Lower bounds from spin-reflection positivity for a C₁₂H₁₀ non-Kekulé diradical with two squares in the Hubbard model

The molecule is C₁₂H₁₀, with the SMILES [CH2]C1=CC(C2=C([CH2])C(=C)C2=C)=C1. Its 12 carbons, numbered in that order, have one π orbital each, and the 13 bonds are 1–2–…–7, 8–9, 10–11, 2–12, 4–12, 5–10, 6–8 and 8–10. The Hamiltonian is H = −t Σ hᵢⱼ + U Σ nᵢ↑nᵢ↓, where hᵢⱼ = Σσ (c†ᵢσ cⱼσ + h.c.) hops along a bond. Here t = 1 and U = 3, so energies are in units of t.

E(M) is the lowest energy of this finite lattice model with 12 π electrons and Sᶻ = M, that is, with total spin at least M. We certify these energies and the spin gap.

Bounds are rounded outwards (lower ones down, upper ones up), unless marked ≈. Differences and percentages come from the printed numbers, and errors marked < are rounded up.

Atoms 1, 3, 5, 7, 8, 11 and 12 form one sublattice, against five in the other, and we start from half the difference, M = 1. Exchange particles and holes for the down spins, with a sign on one sublattice. A state becomes a 792×792 matrix W, indexed by the occupations a of seven up electrons and b of seven down holes. H acts as L(W) = TW + WT + D∘W, where T is the spinless hopping, ∘ multiplies entries, and D(a, b) = 21 − 3a·b. The cross term is minus a Gram matrix.

Replacing a Hermitian W by |W| can't raise that term and changes no other, so some lowest state has W₀ ⪰ 0 (Lieb). If W ≻ 0 and L(W) ⪰ eW, then E(1) tr(W₀W) = tr(W₀L(W)) ≥ e tr(W₀W). This matrix form of Barta's bound needs only 792×792 factorizations for 627,264 amplitudes. The Hückel levels are ±2.514, ±2.086, ±1 (twice), ±0.572 and 0 (twice). W = 1 has L(W) = 2T, so the lowest seven give e ≈ 2×(−7.172) = −14.344. The best determinant found gives −7.08665 and a converged Lanczos vector −8.04405. Errors below are measured from the latter, as shares of the correlation energy between the two, 0.95740.

The matrix exp(−βT) is a projected spin-density-wave state, and multiplying its entries by exp(−gD), a Gutzwiller factor, keeps it positive. With tr W² = 1 and δ = 10⁻⁷ added to the diagonal, the largest e and the Rayleigh quotient bracket E(1) (a dash is below −100):

β | g = 0 | g = 0.05 | g = 0.1 | g = 0.2 | g = 0.3
0.3 | [−10.1, −5.6] | [−10.5, −5.2] | [−10.9, −4.7] | [−11.6, −3.8] | [−12.2, −2.9]
0.5 | [−14.0, −6.8] | [−9.3, −6.7] | [−9.6, −6.3] | [−10.5, −5.4] | [−11.2, −4.4]
0.7 | [−50, −7.15] | [−14.4, −7.25] | [−8.89, −7.14] | [−9.7, −6.4] | [−10.5, −5.4]
1.5 | [–, −6.6] | [−48, −7.24] | [−20, −7.62] | [−9.6, −7.67] | [−9.7, −7.0]
3 | [–, −6.1] | [−66, −6.9] | [−31, −7.43] | [−17.0, −7.79] | [−13.9, −7.36]
10 | [–, −5.9] | [–, −6.7] | [–, −7.29] | [–, −7.71] | [–, −7.34]

The best lower bound here, at β = 0.7 and g = 0.1, errs by 88%, and the best upper bound, at β = 3 and g = 0.2, by 27%. The latter state's own lower bound is worse than that of W = 1. Lanczos vectors grown from W = 1 needn't be positive, so δ is tuned for their lower bounds.

steps | least eigenvalue of W | δ | E(1) ≥ | error | E(1) ≤ | error
4 | −0.02 | 0.1 | −10.85 | 293% | −6.662 | 144%
8 | −0.01 | 0.1 | −9.60 | 163% | −7.703 | 36%
12 | −0.01 | 0.3 | −11.69 | 381% | −7.972 | 7.5%
16 | −0.01 | 0.3 | −12.30 | 445% | −8.033 | 1.2%
24 | −4×10⁻⁴ | 0.003 | −10.79 | 287% | −8.04393 | 0.013%
32 | −6×10⁻⁶ | 10⁻⁴ | −8.28 | 25% | −8.04405 | <0.002%

After 99 Lanczos steps, W's eigenvalues begin 0.803, 0.272, 0.224, 0.223 and 0.203, and one of the 792 is below 10⁻⁷. With δ = 10⁻⁹ it proves −8.04407 ≤ E(1) ≤ −8.04405, in 8.9 s. Other sectors go the same way.

M | size of W | free electrons | E(M) ≥ | E(M) ≤ | E(M) − E(M − 1)
0 | 924 | −14.344 | −8.0441 | −8.0440 | –
1 | 792 | −14.344 | −8.0441 | −8.0440 | [−0.0001, 0.0001]
2 | 495 | −13.200 | −7.4171 | −7.4170 | [0.6269, 0.6271]
3 | 220 | −11.200 | −6.4168 | −6.4167 | [1.0002, 1.0004]
4 | 66 | −9.200 | −5.2592 | −5.2591 | [1.1575, 1.1577]
5 | 12 | −5.028 | −2.8488 | −2.8487 | [2.4103, 2.4105]
6 | 1 | 0.000 | 0.0000 | 0.0000 | [2.8487, 2.8488]

So E(1) belongs to a triplet, no state lies more than 0.0001 below it, and the lowest state of higher spin is 0.6269 to 0.6271 above it, against 1.144 for free electrons.